The first electron miniband of an InGaAs-based superlattice with seven layers in 25.5 nm

At zero in-plane momentum, an electron's envelope u(z) has H = −(d/dz) p (d/dz) + V, with p = (38.1/m) meV nm² for a relative mass m. These model layers repeat without end:

layer | material | d (nm) | V (meV) | m
1 | In0.52Al0.48As | 2 | 520 | 0.075
2 | In0.53Ga0.47As | 6 | 0 | 0.043
3 | In0.52Al0.48As | 2 | 520 | 0.075
4 | In0.53Ga0.47As | 6 | 0 | 0.043
5 | InP | 2.5 | 240 | 0.08
6 | In0.52Al0.48As | 1 | 520 | 0.075
7 | In0.53Ga0.47As | 6 | 0 | 0.043

Enclose miniband 1 for all Bloch vectors, in meV.

All bounds are rounded outwards (lower ones down, upper ones up). Widths, gaps and percentages come from the printed bounds.

A free (Neumann) cut lets u jump, so it can only lower the levels. A hard (Dirichlet) one forces u = 0, and can only raise them. Neither leaves any dependence on the Bloch vector. Cutting all seven interfaces leaves boxes with levels V + p(jπ/d)², from j = 0 if free and j = 1 if hard. Here p ≈ 508, 886, 508, 886, 476, 508, 886 and pπ²/d² ≈ 1253, 243, 1253, 243, 752, 5014, 243. Rounded outwards, the free levels start 0, 0 and the hard ones 243, 243.

Cutting through the middles of layers 1, 3 and 6 leaves three wells.

between layers | lowest free levels ≥ | lowest hard levels ≤
1 and 3 | 81.3 | 118.9
3 and 6 | 75.3 | 92.4, 375.7
6 and 1 | 68.4, 324.3 | 134.0

Sorted, these put miniband 1 in [68.4, 92.4] and miniband 2 above 75.3, which doesn't separate them.

Each level is certified by a count. A layer's solution with end values u and w gives ⟨H − E⟩ = a(u² + w²) − 2buw, where q = √(|E − V|/p), a = pq cot qd and b = pq/sin qd (hyperbolic if E < V). Adding these forms gives an exact Schur complement, a cyclic matrix in which neighbouring interfaces couple by −b (the last by +b if u is antiperiodic). So the levels below E number Σ ⌊qd/π⌋, over layers with E > V, plus that matrix's negative pivots (Wittrick–Williams).

By Floquet theory the bottom of miniband 1 is the first periodic level. At E = 77, with p and q unrounded in the later columns:

layer | E − V | q | qd | a | b
1 | −443 | 0.9338 | 1.868 | 497.58 | 150.15
2 | 77 | 0.2948 | 1.769 | −52.39 | 266.40
3 | −443 | 0.9338 | 1.868 | 497.58 | 150.15
4 | 77 | 0.2948 | 1.769 | −52.39 | 266.40
5 | −163 | 0.5850 | 1.463 | 310.21 | 136.40
6 | −443 | 0.9338 | 0.934 | 647.74 | 441.04
7 | 77 | 0.2948 | 1.769 | −52.39 | 266.40

From the interface before layer 1, the diagonal is 445.19, 445.19, 445.19, 445.19, 257.82, 957.95, 595.35 and the corner entry −266.40. These rounded entries have pivots 445, 395, 265, 360, 60.8, 652, 7.3, of the same signs as the exact ones, so the count is 0 + 0 = 0 and the bottom is above 77.

The top of miniband 1 is the first antiperiodic level. At E = 80:

layer | E − V | q | qd | a | b
1 | −440 | 0.9307 | 1.861 | 496.20 | 150.64
2 | 80 | 0.3005 | 1.803 | −62.93 | 273.58
3 | −440 | 0.9307 | 1.861 | 496.20 | 150.64
4 | 80 | 0.3005 | 1.803 | −62.93 | 273.58
5 | −160 | 0.5796 | 1.449 | 308.25 | 137.19
6 | −440 | 0.9307 | 0.931 | 646.84 | 441.46
7 | 80 | 0.3005 | 1.803 | −62.93 | 273.58

From the interface before layer 1, the diagonal is 433.27, 433.27, 433.27, 433.27, 245.32, 955.09, 583.91 and the corner entry 273.58. These rounded entries have pivots 433, 381, 237, 337, 23.5, 154, −50.7, of the same signs as the exact ones, so the count is 0 + 1 = 1 and the top is below 80.

Bisecting on the same count gives the levels for each choice of cut:

cut at | bottom ≥ | top ≤ | excess over the last row's width | time
every interface | 0 | 243 | 8517% | –
every barrier | 68.4 | 92.4 | 751% | 0.3 s
middle of layer 1 only | 77.03 | 80.10 | 8.9% | 0.1 s on average
middle of layer 2 only | 76.54 | 81.66 | 82% | –
middle of layer 3 only | 75.1 | 86.4 | 301% | –
middle of layer 4 only | 70.2 | 88.1 | 535% | –
middle of layer 5 only | 69.4 | 85.6 | 474% | –
middle of layer 6 only | 72.41 | 80.60 | 190% | –
middle of layer 7 only | 77.04 | 80.02 | 5.7% | –
no cut | 77.09 | 79.91 | – | 0.1 s

The free cut in layer 6 loses about 4.7 at the bottom. Adding γu² just after it and subtracting γu² just before it changes nothing in the uncut crystal, but makes the bound 76.22 at γ = 70, 77.09 at γ = 140 and 74.45 at γ = 280 meV nm. These γ are chosen from the uncut crystal's edge state, as about half, once and twice its p(du/dz)/u ≈ 139 there.

With no cut, the bottom is also at most 77.10 and the top at least 79.90, so the width lies in [2.80, 2.82]. Miniband 2 starts in [88.28, 88.29], so the gap above lies in [8.37, 8.39].